A Bose mixture of 6 + 2 particles with masses 1 and 3

In the 3D continuum (ħ = 1), 6 bosons A of mass 1 and 2 bosons B of mass 3 attract through −g/r, with g = 1 for AA, 1 for BB and 4 for AB. Bound the lowest energy E at zero total momentum.

Final and intermediate bounds are rounded outwards (lower ones down, upper ones up). Gaps come from the printed bounds.

1. Sharing the kinetic energy. Give like pairs k = (pᵢ − pⱼ)/2, and unlike ones, with i in A, k = xpᵢ − ypⱼ, where x + y = 1. Each k is conjugate to its pair's separation, so if the kinetic energy is Σ ak², H is a sum of hydrogen atoms, each at least −g²/(4a). Let S and S′ be each species' sum of p², and ±Q its total momentum. Then Σ k² is (6S − Q²)/4 over AA, (2S′ − Q²)/4 over BB, and 2x²S + 6y²S′ + 2xyQ² over AB. Matching the kinetic energy fixes the three a. The best x below comes from a scan.
x = 3/4: (1/6)(6S − Q²)/4 + (1/6)(2S′ − Q²)/4 + (2/9)(9S/8 + 3S′/8 + 3Q²/8) = S/2 + S′/6,
so E ≥ −(15·1²/(1/6) + 1²/(1/6) + 12·4²/(2/9))/4 = −240.
x = 0.82: (631/6936)(6S − Q²)/4 + (1583/6936)(2S′ − Q²)/4 + (625/2312)(1.3448S + 0.1944S′ + 0.2952Q²) = S/2 + S′/6,
so E ≥ −(15·1²/(631/6936) + 1²/(1583/6936) + 12·4²/(625/2312))/4 ≥ −219.9.

2. Local energy. For ψ > 0, E is at least the least Hψ/ψ (Barta). Take a product of e^(−cr) over pairs, with c = μg and μ the reduced mass. Every 1/r cancels, each pair leaves −c²/(2μ), and each angle leaves −w cos θ, with w the product of the corner's two c over its mass. Maximize each triangle's three angles together. With unit vectors eᵢ along the opposite sides, taken round the triangle, Σ wᵢ cos θᵢ = w₁w₂w₃(Σ 1/wᵢ² − |Σ eᵢ/wᵢ|²)/2. Drop the square, unless one 1/w outweighs the other two: then the maximum is on a line, the two larger w less the smallest. Here c = 1/2 for AA, 3/2 for BB and 3 for AB, and the pairs leave −15·(1/4) − 3/4 − 12·6 = −153/2.
20 triangles AAA: w = 1/4, 1/4, 1/4 give at most 3·(1/4)/2 = 0.375
30 triangles AAB: w = 3/2, 3/2, 3 give at most (3·(3/2)/(3/2) + 3·(3/2)/(3/2) + (3/2)·(3/2)/3)/2 = 3.375
Six triangles ABB: w = 9, 3/2, 3/2 give at most (9·(3/2)/(3/2) + 9·(3/2)/(3/2) + (3/2)·(3/2)/9)/2 = 9.125
So E ≥ −153/2 − 20·0.375 − 30·3.375 − 6·9.125 = −240.

3. Product states. Any state bounds E from above, by −V²/(4T) after the best dilation, where V is its attraction and T its kinetic energy less the centre of mass's. N particles of mass m add N(1/m − 1/12)⟨p²⟩/2 to T. Clouds from e^(−ar) and e^(−br) have ⟨1/r₁₂⟩ = ab(a² + 3ab + b²)/(a + b)³, which is 5a/8 at a = b. For e^(−ar²/2) and e^(−br²/2) it's 2√(ab/(π(a + b))). T is 11/4 of an A's ⟨p²⟩ plus 1/4 of a B's.
With A in e^(−7r) and B in e^(−13r), T = (11/4)·49 + (1/4)·169 = 177 and V = 15·5·7/8 + 5·13/8 + 48·7·13·(7² + 3·7·13 + 13²)/20³ ≥ 341.83. So E ≤ −341.83²/(4·177) ≤ −165.0.
With A in e^(−r²/2) and B in e^(−3r²/2), T = 1.5·(11/4 + (1/4)·3) = 21/4 and V = (2/√π)(15·√(1/2) + √(3/2) + 48·√(3/4)) ≥ 60.256. So E ≤ −60.256²/(4·(21/4)) ≤ −172.8.

Result: −219.9 ≤ E ≤ −172.8. Relative to the trial state's total binding, 172.8, the gaps are 38.9% (shared kinetic energy at x = 3/4), 27.3% (shared kinetic energy at x = 0.82) and 38.9% (local energy). Alone, each species' energy is at least −N²(N − 1)mg²/16 (Hall–Post), or −45/4 − 3/4 in all, so mixing gains at least 160.8.

Second case. 6 bosons A of mass 1 and 2 bosons B of mass 3 attract through −g/r, with g = 1 for AA, 3 for BB and 1 for AB.

1. Sharing the kinetic energy.
x = 3/4: (1/6)(6S − Q²)/4 + (1/6)(2S′ − Q²)/4 + (2/9)(9S/8 + 3S′/8 + 3Q²/8) = S/2 + S′/6,
so E ≥ −(15·1²/(1/6) + 3²/(1/6) + 12·1²/(2/9))/4 = −49.5.

2. Local energy. Here c = 1/2 for AA, 9/2 for BB and 3/4 for AB, and the pairs leave −15·(1/4) − 27/4 − 12·(3/8) = −15.
20 triangles AAA: w = 1/4, 1/4, 1/4 give at most 3·(1/4)/2 = 0.375
30 triangles AAB: w = 3/8, 3/8, 3/16 give at most 3/8 + 3/8 − 3/16 = 0.5625
Six triangles ABB: w = 9/16, 9/8, 9/8 give at most 9/8 + 9/8 − 9/16 ≤ 1.688
So E ≥ −15 − 20·0.375 − 30·0.5625 − 6·1.688 ≥ −49.51.

3. Product states. T is 11/4 of an A's ⟨p²⟩ plus 1/4 of a B's.
With A in e^(−r) and B in e^(−2r), T = 11/4 + (1/4)·4 = 15/4 and V = 15·5·1/8 + 3·5·2/8 + 12·2·(1² + 3·2 + 2²)/3³ ≥ 22.902. So E ≤ −22.902²/(4·(15/4)) ≤ −34.96.
With A in e^(−3r²/2) and B in e^(−11r²/2), T = 1.5·((11/4)·3 + (1/4)·11) = 33/2 and V = (2/√π)(15·√(3/2) + 3·√(11/2) + 12·√(33/14)) ≥ 49.457. So E ≤ −49.457²/(4·(33/2)) ≤ −37.06.

Result: −49.5 ≤ E ≤ −37.06. Relative to the trial state's total binding, 37.06, the gaps are 33.6% (shared kinetic energy at x = 3/4) and 33.6% (local energy). Alone, each species' energy is at least −N²(N − 1)mg²/16 (Hall–Post), or −45/4 − 27/4 in all, so mixing gains at least 19.06.

Third case. 6 bosons A of mass 1 and 2 bosons B of mass 3 attract through −g/r, with g = 2 for AA, 3 for BB and 4 for AB.

1. Sharing the kinetic energy.
x = 3/4: (1/6)(6S − Q²)/4 + (1/6)(2S′ − Q²)/4 + (2/9)(9S/8 + 3S′/8 + 3Q²/8) = S/2 + S′/6,
so E ≥ −(15·2²/(1/6) + 3²/(1/6) + 12·4²/(2/9))/4 = −319.5.
x = 0.77: (4729/31974)(6S − Q²)/4 + (5897/31974)(2S′ − Q²)/4 + (1250/5329)(1.1858S + 0.3174S′ + 0.3542Q²) = S/2 + S′/6,
so E ≥ −(15·2²/(4729/31974) + 3²/(5897/31974) + 12·4²/(1250/5329))/4 ≥ −318.3.

2. Local energy. Here c = 1 for AA, 9/2 for BB and 3 for AB, and the pairs leave −15 − 27/4 − 12·6 = −375/4.
20 triangles AAA: w = 1, 1, 1 give at most 3·1/2 = 1.5
30 triangles AAB: w = 3, 3, 3 give at most 3·3/2 = 4.5
Six triangles ABB: w = 9, 9/2, 9/2 give at most (9·(9/2)/(9/2) + 9·(9/2)/(9/2) + (9/2)·(9/2)/9)/2 ≤ 10.13
So E ≥ −375/4 − 20·1.5 − 30·4.5 − 6·10.13 ≥ −319.6.

3. Product states. T is 11/4 of an A's ⟨p²⟩ plus 1/4 of a B's.
With A in e^(−7r) and B in e^(−13r), T = (11/4)·49 + (1/4)·169 = 177 and V = 30·5·7/8 + 3·5·13/8 + 48·7·13·(7² + 3·7·13 + 13²)/20³ ≥ 423.71. So E ≤ −423.71²/(4·177) ≤ −253.5.
With A in e^(−r²/2) and B in e^(−3r²/2), T = 1.5·(11/4 + (1/4)·3) = 21/4 and V = (2/√π)(30·√(1/2) + 3·√(3/2) + 48·√(3/4)) ≥ 74.988. So E ≤ −74.988²/(4·(21/4)) ≤ −267.7.

Result: −318.3 ≤ E ≤ −267.7. Relative to the trial state's total binding, 267.7, the gaps are 19.4% (shared kinetic energy at x = 3/4), 18.9% (shared kinetic energy at x = 0.77) and 19.4% (local energy). Alone, each species' energy is at least −N²(N − 1)mg²/16 (Hall–Post), or −45 − 27/4 in all, so mixing gains at least 215.9.